Certified correlations of the spin-(½, 1) Ising chain with single-ion anisotropy and a field along z

Each cell n ∈ ℤ has spins aₙ and bₙ of lengths ½ and 1 (ħ = 1), and

H = Σₙ [−aˣₙbˣₙ − bˣₙaˣₙ₊₁ + 0.5 (bᶻₙ)² − 0.75 (aᶻₙ + bᶻₙ)].

Bound the mean of O = aˣₙbˣₙ, averaged over n, in every ground state, and then other correlations.

Bounds, including those on probabilities, are rounded outwards (lower ones down, upper ones up). Widths and probabilities come from the printed bounds.

The spectrum of O runs from −0.5 to 0.5. A matrix-product state of bond dimension χ = 8 has energy at most U = −1.02589 per cell. A ground state of H is a trial state for H + tΣₙO, so if that operator's energy is at least L(t), then t⟨O⟩ ≥ L(t) − U.

For t = 0.25, that operator is the sum of the translates of

K = −0.75 aˣ₂bˣ₂ − bˣ₁aˣ₂ + 0.26 (bᶻ₁)² + 0.24 (bᶻ₂)² − 0.75 aᶻ₂ − 0.42 bᶻ₁ − 0.33 bᶻ₂.

The sectors of K begin at −0.935 for even parity under Π(−1)^(s − m) and −0.928 for odd. So ⟨O⟩ ≥ (−0.935 + 1.02589)/0.25 ≥ 0.363.

For t = −0.25, take

K = −0.5 aˣ₁bˣ₁ − 0.75 aˣ₂bˣ₂ − bˣ₁aˣ₂ + 0.3 (bᶻ₁)² + 0.2 (bᶻ₂)² − 0.2 aᶻ₁ − 0.55 aᶻ₂ − 0.5 bᶻ₁ − 0.25 bᶻ₂.

The sectors of K begin at −1.1300 for even parity and −1.1302 for odd. So ⟨O⟩ ≤ (−1.131 + 1.02589)/(−0.25) ≤ 0.421.

Averaged over translations, any state's density matrix on the consecutive sites a₁, b₁, a₂, b₂, a₃, b₃ (written a₁…b₃) has equal marginals on its first and last four spins. Minimizing the energy over all such matrices, at round values of t picked with hindsight from the optimization below, gives:

t | L(t) | ⟨O⟩
−0.1 | −1.06626 | ≤ 0.4037
−0.05 | −1.04605 | ≤ 0.4032
−0.02 | −1.034014 | ≤ 0.4062
0.02 | −1.018081 | ≥ 0.3904
0.05 | −1.00622 | ≥ 0.3934
0.1 | −0.98664 | ≥ 0.3925

With t optimized for each side (in places only coarsely), and shown rounded, the interval closes as follows. Each row rests on separate certificates, which are not printed. Widths are fractions of the operator's spectral range.

best cluster tried of each length, by L(0) | L(0) | best t found (lower, upper) | ⟨O⟩ | width | time
b₁a₂b₂ | −1.0294 | 0.245, −0.31 | 0.365 to 0.416 | 5.1% | 0.06 s
a₁…b₂ | −1.0274 | 0.16, −0.20 | 0.377 to 0.411 | 3.4% | 0.09 s
b₁…b₃ | −1.02613 | 0.073, −0.079 | 0.391 to 0.405 | 1.4% | 0.3 s
a₁…b₃ | −1.02604 | 0.056, −0.050 | 0.3934 to 0.4032 | 0.98% | 2 s

Without any U, a₁…b₃ allows −0.5 to 0.5; with U = −1.0225 (χ = 1), 0.372 to 0.421.

The same method bounds other means. The last two columns, from the density matrix that gives L(0) and from the trial state, are uncertified.

operator | spectral range | proved on a₁…b₃ | width | at L(0) | trial state
aˣₙbˣₙ | 1 | 0.3934 to 0.4032 | 0.98% | 0.3983 | 0.3990
(bᶻₙ)² | 1 | 0.538 to 0.562 | 2.4% | 0.550 | 0.547
aᶻₙ | 1 | 0.197 to 0.214 | 1.7% | 0.206 | 0.205
bᶻₙ | 2 | 0.453 to 0.481 | 1.4% | 0.467 | 0.464
aᶻₙbᶻₙ | 1 | 0.102 to 0.119 | 1.7% | 0.111 | 0.108
aʸₙbʸₙ | 1 | −0.029 to −0.014 | 1.5% | −0.022 | −0.020
aˣₙaˣₙ₊₁ | 0.5 | 0.2028 to 0.2099 | 1.4% | 0.2064 | 0.2067
aᶻₙaᶻₙ₊₁ | 0.5 | 0.0389 to 0.0476 | 1.7% | 0.0432 | 0.0428
aʸₙaʸₙ₊₁ | 0.5 | −0.0035 to 0.0027 | 1.2% | −0.0004 | −0.0003

These averages over n have consequences. The spin bₙ has z component 0 with mean probability 43.8 to 46.2%. The sign of ⟨aʸₙaʸₙ₊₁⟩ stays open.